Critical couplings of two, three and many bosons with the attraction (1/r)e^(−r) + e^(−3r)

In the 3D continuum (ħ = 1), N bosons have H = Σ pᵢ²/2 − gΣ v(rᵢⱼ), with v = (1/r)e^(−r) + e^(−3r). Let g(N) be the infimum of the g at which H takes negative values. Bound g(3), and compare with g(2).

Final and intermediate bounds are rounded outwards (lower ones down, upper ones up), with the terms of ⟨v⟩ rounded down and the closing ranges of g inwards. Gaps come from the printed bounds.

1. Reduction to a pair. Since Σ pᵢ² ≥ Σ (pᵢ − pⱼ)²/N, H is at least 2/N of a sum of two-body Hamiltonians with coupling Ng/2. So g(N) ≥ 2g(2)/N. As v ≥ 0, by Birman and Schwinger 1/g(2) is the largest eigenvalue of the s-wave kernel K = √v(r)·min(r, r′)·√v(r′) on r > 0. No eigenvalue is negative, so the largest lies between tr K²/tr K and √(tr K²) ≤ tr K.

2. The trace. tr K = ∫rv dr = 1 + 1/9 = 10/9, so g(2) ≥ 0.9 and g(3) ≥ 2·0.9/3 = 0.6.

3. The trace of the square. tr K² = 2∫vI dr, where I = ∫₀ʳ s²v ds = 29/27 − (1 + r)e^(−r) − (2/27 + 2r/9 + r²/3)e^(−3r). The 1/r terms give ∫Σ c·e^(−ar)dr/r = −Σ c ln a, as Σc = 0. Collecting equal exponents, tr K² = 2(−1/2 + 29/81 − 7/18 − 7/324 + ln(2) + (2/27)·ln(4)) ≈ 0.48673. So 1.433 ≤ 1/√(tr K²) ≤ g(2) ≤ tr K/tr K² ≤ 2.283, and g(3) ≥ 2·1.433/3 = 1433/1500 ≥ 0.955.

4. Three bosons. In exp(−0.4(r₁₂ + r₁₃ + r₂₃)), integrating out the third particle gives r₁₂ the density (512r²/875 + 2048r³/4375 + 8192r⁴/65625)e^(−1.6r), so ⟨v⟩ ≥ 0.08655 + 0.05326 + 0.01638 + 0.01202 + 0.00627 + 0.00145 = 0.17593. By parts, the kinetic energy for each pair is 0.4⟨1/r⟩ = 8/35, and ⟨H⟩ < 0 once g⟨v⟩ exceeds it. So g(3) ≤ (8/35)/0.17593 ≤ 1.300.

5. Many bosons. With all in e^(−r), r₁₂ has the density (r²/2 + r³ + 2r⁴/3)e^(−2r), so ⟨v⟩ ≥ 0.05555 + 0.07407 + 0.04938 + 0.008 + 0.0096 + 0.00512 = 0.20172. The relative kinetic energy is (1/2)(N − 1), against gN(N − 1)⟨v⟩/2. So N·g(N) ≤ 1/0.20172 ≤ 4.958, while step 1 gives N·g(N) ≥ 2.866.

Result: 0.955 ≤ g(3) ≤ 1.300. Relative to the lower bound on g(2), 1.433, the gaps are 48.8% (trace) and 24.1% (trace of the square). For 1.300 < g < 1.433, three bind and two don't. For 0.827 < g < 0.955, six have negative energy and three don't. Numerically g(2) ≈ 1.493 (uncertified).

Second case. N bosons have H = Σ pᵢ²/2 − gΣ v(rᵢⱼ), with v = (1/r)e^(−r) + 6e^(−3r).

1. Reduction to a pair. As in the last case.

2. The trace. tr K = ∫rv dr = 1 + 2/3 = 5/3, so g(2) ≥ 0.6 and g(3) ≥ 2·0.6/3 = 0.4.

3. The trace of the square. tr K² = 2∫vI dr, where I = ∫₀ʳ s²v ds = 13/9 − (1 + r)e^(−r) − (4/9 + 4r/3 + 2r²)e^(−3r). Collecting equal exponents, tr K² = 2(−1/2 + 26/9 − 7/3 − 7/9 + ln(2) + (4/9)·ln(4)) ≈ 1.1741. So 0.9228 ≤ 1/√(tr K²) ≤ g(2) ≤ tr K/tr K² ≤ 1.420, and g(3) ≥ 2·0.9228/3 ≥ 0.615.

4. Three bosons. In exp(−(1/2)(r₁₂ + r₁₃ + r₂₃)), integrating out the third particle gives r₁₂ the density (8r²/7 + 8r³/7 + 8r⁴/21)e^(−2r), so ⟨v⟩ ≥ 0.12698 + 0.08465 + 0.02821 + 0.10971 + 0.06582 + 0.01755 = 0.43292. By parts, the kinetic energy for each pair is (1/2)⟨1/r⟩ = 5/14, and ⟨H⟩ < 0 once g⟨v⟩ exceeds it. So g(3) ≤ (5/14)/0.43292 ≤ 0.825.

5. Many bosons. With all in e^(−5r/4), r₁₂ has the density (125r²/128 + 625r³/256 + 3125r⁴/1536)e^(−5r/2), so ⟨v⟩ ≥ 0.07971 + 0.11388 + 0.08134 + 0.07043 + 0.09604 + 0.05821 = 0.49961. The relative kinetic energy is (25/32)(N − 1), against gN(N − 1)⟨v⟩/2. So N·g(N) ≤ (25/16)/0.49961 ≤ 3.128, while step 1 gives N·g(N) ≥ 1.8456.

Result: 0.615 ≤ g(3) ≤ 0.825. Relative to the lower bound on g(2), 0.9228, the gaps are 46.1% (trace) and 22.8% (trace of the square). For 0.825 < g < 0.9228, three bind and two don't. For 0.522 < g < 0.615, six have negative energy and three don't. Numerically g(2) ≈ 0.9542 (uncertified).

Third case. N bosons have H = Σ pᵢ²/2 − gΣ v(rᵢⱼ), with v = (1/r)e^(−r) + 27e^(−3r).

1. Reduction to a pair. As in the last case.

2. The trace. tr K = ∫rv dr = 1 + 3 = 4, so g(2) ≥ 0.25 and g(3) ≥ 2·0.25/3 = 1/6 ≥ 0.1666.

3. The trace of the square. tr K² = 2∫vI dr, where I = ∫₀ʳ s²v ds = 3 − (1 + r)e^(−r) − (2 + 6r + 9r²)e^(−3r). Collecting equal exponents, tr K² = 2(−1/2 + 27 − 21/2 − 63/4 + ln(2) + 2·ln(4)) ≈ 7.4315. So 0.3668 ≤ 1/√(tr K²) ≤ g(2) ≤ tr K/tr K² ≤ 0.5383, and g(3) ≥ 2·0.3668/3 = 917/3750 ≥ 0.2445.

4. Three bosons. In exp(−(1/2)(r₁₂ + r₁₃ + r₂₃)), integrating out the third particle gives r₁₂ the density (8r²/7 + 8r³/7 + 8r⁴/21)e^(−2r), so ⟨v⟩ ≥ 0.1269 + 0.0846 + 0.0282 + 0.4937 + 0.2962 + 0.0789 = 1.1085. By parts, the kinetic energy for each pair is (1/2)⟨1/r⟩ = 5/14, and ⟨H⟩ < 0 once g⟨v⟩ exceeds it. So g(3) ≤ (5/14)/1.1085 ≤ 0.3222.

5. Many bosons. With all in e^(−3r/2), r₁₂ has the density (27r²/16 + 81r³/16 + 81r⁴/16)e^(−3r), so ⟨v⟩ ≥ 0.1054 + 0.1582 + 0.1186 + 0.4218 + 0.6328 + 0.4218 = 1.8586. The relative kinetic energy is (9/8)(N − 1), against gN(N − 1)⟨v⟩/2. So N·g(N) ≤ (9/4)/1.8586 ≤ 1.211, while step 1 gives N·g(N) ≥ 0.7336.

Result: 0.2445 ≤ g(3) ≤ 0.3222. Relative to the lower bound on g(2), 0.3668, the gaps are 42.4% (trace) and 21.2% (trace of the square). For 0.3222 < g < 0.3668, three bind and two don't. For 0.2422 < g < 0.2445, five have negative energy and three don't. Numerically g(2) ≈ 0.3765 (uncertified).